A ground-state mean from energy bounds: the transverse-field Ising model on an infinite decorated chain of three sites per cell

Each site has a spin ½ with Pauli matrices X, Y, Z, and a string is a product of these. H is the sum of h over all shifts of the site numbers by multiples of 3. Its ground-state energy is e₀ for each copy of h. Enclose ⟨O⟩ in any ground state that those shifts leave unchanged, for
  (a) h = −Z₁Z₂ − 4Z₁Z₄ − 2Z₂Z₃ − Z₂Z₅ − 2X₁ − X₂ − 2X₃
    O = Z₁Z₂ + Z₁Z₄ + Z₂Z₃ + Z₂Z₅
  (b) h = 2Z₁Z₂ + 2Z₁Z₄ + 4Z₂Z₃ + 2Z₂Z₅ − X₁ − X₂ − 4X₃
    O = −Z₁Z₂ − Z₁Z₄ − Z₂Z₃ − Z₂Z₅
  (c) h = Z₁Z₂ + Z₁Z₄ + 4Z₂Z₃ + Z₂Z₅ − 4X₁ − X₂ − 2X₃
    O = X₃

Bounds are rounded outwards (lower ones down, upper ones up). Percentages come from the rounded numbers as printed.

(a) For an upper bound, take these blocks side by side (unnormalized, with Z = 1 on ↑), repeated every three sites:
  |↑⟩ + 7|↓⟩ on site 1, with ⟨X₁⟩ = 7/25, ⟨Z₁⟩ = −24/25
  |↑↑⟩ + |↑↓⟩ + 3|↓↑⟩ + 7|↓↓⟩ on sites 2 and 3, with ⟨X₂⟩ = 1/3, ⟨Z₂⟩ = −14/15, ⟨X₃⟩ = 11/15, ⟨Z₂Z₃⟩ = 2/3
A term's mean is the product of its parts' means in the blocks. This gives ⟨h⟩ = −(−24/25)·(−14/15) − 4·(−24/25)·(−24/25) − 2·(2/3) − (−14/15)·(−14/15) − 2·(7/25) − 1/3 − 2·(11/15) ≤ −9.1468.

From here on, consider only states that H's shifts leave unchanged, so that a string and its shifts have the same mean. If K = h + λO has ⟨K⟩ ≥ L in every such state, then in a ground state λ⟨O⟩ is at least L minus the trial energy.

For λ = 1/2, K = −(1/2)Z₁Z₂ − (7/2)Z₁Z₄ − (3/2)Z₂Z₃ − (1/2)Z₂Z₅ − 2X₁ − X₂ − 2X₃. On any set of mutually anticommuting strings P, Σ⟨P⟩² ≤ 1, because the operator Σ⟨P⟩P has the mean Σ⟨P⟩² and squares to that same number. These inequalities can be added with weights. The weighted sets
  1 × {Z₁Z₂, X₂}
  4 × {Z₂Z₃, X₃}
  6 × {Z₁Z₄, X₁}
  1 × {Z₂Z₅, X₂}
add up to ⟨Z₁Z₂⟩² + 6⟨Z₁Z₄⟩² + 4⟨Z₂Z₃⟩² + ⟨Z₂Z₅⟩² + 6⟨X₁⟩² + 2⟨X₂⟩² + 4⟨X₃⟩² ≤ 12. By Cauchy–Schwarz, with each squared coupling divided by its coefficient in that sum,
  ⟨K⟩² ≤ 12·((1/4)/1 + (49/4)/6 + (9/4)/4 + (1/4)/1 + 4/6 + 1/2 + 4/4) = 253/4,
so ⟨O⟩ ≥ (−√(253/4) + 9.1468)/(1/2) ≥ 2.387.

For λ = −3, K = −4Z₁Z₂ − 7Z₁Z₄ − 5Z₂Z₃ − 4Z₂Z₅ − 2X₁ − X₂ − 2X₃. The weighted sets
  2 × {Z₁Z₂, X₁}
  1 × {Z₁Z₂, X₂}
  4 × {Z₂Z₃, X₃}
  5 × {Z₁Z₄, X₁}
  3 × {Z₂Z₅, X₂}
add up to 3⟨Z₁Z₂⟩² + 5⟨Z₁Z₄⟩² + 4⟨Z₂Z₃⟩² + 3⟨Z₂Z₅⟩² + 7⟨X₁⟩² + 4⟨X₂⟩² + 4⟨X₃⟩² ≤ 15. By Cauchy–Schwarz,
  ⟨K⟩² ≤ 15·(16/3 + 49/5 + 25/4 + 16/3 + 4/7 + 1/4 + 4/4) = 5993/14,
so ⟨O⟩ ≤ (√(5993/14) − 9.1468)/3 ≤ 3.848.

Hence 2.387 ≤ ⟨O⟩ ≤ 3.848, which is 18% of [−4, 4]. Numerically (uncertified, on a ring of 12 sites) ⟨O⟩ ≈ 3.497.

(b) For an upper bound, take these blocks side by side, repeated every six sites:
  |↑↑⟩ + 7|↑↓⟩ + |↓↓⟩ on sites 1 and 4, with ⟨X₁⟩ = ⟨X₄⟩ = 14/51, ⟨Z₁⟩ = 49/51, ⟨Z₄⟩ = −49/51, ⟨Z₁Z₄⟩ = −47/51
  5|↓↑⟩ + 2|↓↓⟩ on sites 2 and 3, with ⟨X₂⟩ = 0, ⟨Z₂⟩ = −1, ⟨X₃⟩ = 20/29, ⟨Z₂Z₃⟩ = −21/29
  2|↑↑⟩ + 5|↑↓⟩ on sites 5 and 6, with ⟨X₅⟩ = 0, ⟨Z₅⟩ = 1, ⟨X₆⟩ = 20/29, ⟨Z₅Z₆⟩ = −21/29
The terms of h and of its shift by 3 give e₀ ≤ [2·(49/51)·(−1) + 2·(−47/51) + 4·(−21/29) + 2·(−1) − 14/51 − 4·(20/29) + 2·(−49/51) + 2·(−49/51)·(49/51) + 4·(−21/29) + 2·(−1) − 14/51 − 4·(20/29)]/2 ≤ −11.6959.

For λ = 1, K = Z₁Z₂ + Z₁Z₄ + 3Z₂Z₃ + Z₂Z₅ − X₁ − X₂ − 4X₃. The weighted sets
  1 × {Z₁Z₂, X₁}
  1 × {Z₁Z₂, X₂}
  8 × {Z₂Z₃, X₃}
  2 × {Z₁Z₄, X₁}
  2 × {Z₂Z₅, X₂}
add up to 2⟨Z₁Z₂⟩² + 2⟨Z₁Z₄⟩² + 8⟨Z₂Z₃⟩² + 2⟨Z₂Z₅⟩² + 3⟨X₁⟩² + 3⟨X₂⟩² + 8⟨X₃⟩² ≤ 14. By Cauchy–Schwarz,
  ⟨K⟩² ≤ 14·(1/2 + 1/2 + 9/8 + 1/2 + 1/3 + 1/3 + 16/8) = 889/12,
so ⟨O⟩ ≥ (−√(889/12) + 11.6959) ≥ 3.088.

For λ = −3, K = 5Z₁Z₂ + 5Z₁Z₄ + 7Z₂Z₃ + 5Z₂Z₅ − X₁ − X₂ − 4X₃. The weighted sets
  1 × {Z₁Z₂, X₁}
  1 × {Z₁Z₂, X₂}
  3 × {Z₂Z₃, X₃}
  2 × {Z₁Z₄, X₁}
  2 × {Z₂Z₅, X₂}
add up to 2⟨Z₁Z₂⟩² + 2⟨Z₁Z₄⟩² + 3⟨Z₂Z₃⟩² + 2⟨Z₂Z₅⟩² + 3⟨X₁⟩² + 3⟨X₂⟩² + 3⟨X₃⟩² ≤ 9. By Cauchy–Schwarz,
  ⟨K⟩² ≤ 9·(25/2 + 25/2 + 49/3 + 25/2 + 1/3 + 1/3 + 16/3) = 1077/2,
so ⟨O⟩ ≤ (√(1077/2) − 11.6959)/3 ≤ 3.837.

Hence 3.088 ≤ ⟨O⟩ ≤ 3.837, which is 9.4% of [−4, 4]. Numerically ⟨O⟩ ≈ 3.632.

(c) For an upper bound, take these blocks side by side, repeated every six sites:
  3|↑↑⟩ + 5|↑↓⟩ + 2|↓↑⟩ + 3|↓↓⟩ on sites 1 and 4, with ⟨X₁⟩ = ⟨X₄⟩ = 42/47, ⟨Z₁⟩ = 21/47, ⟨Z₄⟩ = −21/47, ⟨Z₁Z₄⟩ = −11/47
  |↑↑⟩ + |↑↓⟩ + 7|↓↑⟩ + 2|↓↓⟩ on sites 2 and 3, with ⟨X₂⟩ = 18/55, ⟨Z₂⟩ = −51/55, ⟨X₃⟩ = 6/11, ⟨Z₂Z₃⟩ = −9/11
  2|↑↑⟩ + 7|↑↓⟩ + |↓↑⟩ + |↓↓⟩ on sites 5 and 6, with ⟨X₅⟩ = 18/55, ⟨Z₅⟩ = 51/55, ⟨X₆⟩ = 6/11, ⟨Z₅Z₆⟩ = −9/11
The terms of h and of its shift by 3 give e₀ ≤ [(21/47)·(−51/55) − 11/47 + 4·(−9/11) + (−51/55)·(51/55) − 4·(42/47) − 18/55 − 2·(6/11) + (−21/47)·(51/55) + (−21/47)·(21/47) + 4·(−9/11) + (51/55)·(−51/55) − 4·(42/47) − 18/55 − 2·(6/11)]/2 ≤ −9.7563.

For λ = 2, K = Z₁Z₂ + Z₁Z₄ + 4Z₂Z₃ + Z₂Z₅ − 4X₁ − X₂. The weighted sets
  2 × {Z₁Z₂, X₁}
  4 × {Z₂Z₃, X₂}
  2 × {Z₁Z₄, X₁}
  1 × {Z₂Z₅, X₂}
add up to 2⟨Z₁Z₂⟩² + 2⟨Z₁Z₄⟩² + 4⟨Z₂Z₃⟩² + ⟨Z₂Z₅⟩² + 4⟨X₁⟩² + 5⟨X₂⟩² ≤ 9. By Cauchy–Schwarz,
  ⟨K⟩² ≤ 9·(1/2 + 1/2 + 16/4 + 1 + 16/4 + 1/5) = 459/5,
so ⟨O⟩ ≥ (−√(459/5) + 9.7563)/2 ≥ 0.087.

For λ = −4, K = Z₁Z₂ + Z₁Z₄ + 4Z₂Z₃ + Z₂Z₅ − 4X₁ − X₂ − 6X₃. The weighted sets
  3 × {Z₁Z₂, X₁}
  10 × {Z₂Z₃, X₃}
  3 × {Z₁Z₄, X₁}
  2 × {Z₂Z₅, X₂}
add up to 3⟨Z₁Z₂⟩² + 3⟨Z₁Z₄⟩² + 10⟨Z₂Z₃⟩² + 2⟨Z₂Z₅⟩² + 6⟨X₁⟩² + 2⟨X₂⟩² + 10⟨X₃⟩² ≤ 18. By Cauchy–Schwarz,
  ⟨K⟩² ≤ 18·(1/3 + 1/3 + 16/10 + 1/2 + 16/6 + 1/2 + 36/10) = 858/5,
so ⟨O⟩ ≤ (√(858/5) − 9.7563)/4 ≤ 0.836.

Hence 0.087 ≤ ⟨O⟩ ≤ 0.836, which is 37% of [−1, 1]. Numerically ⟨O⟩ ≈ 0.471.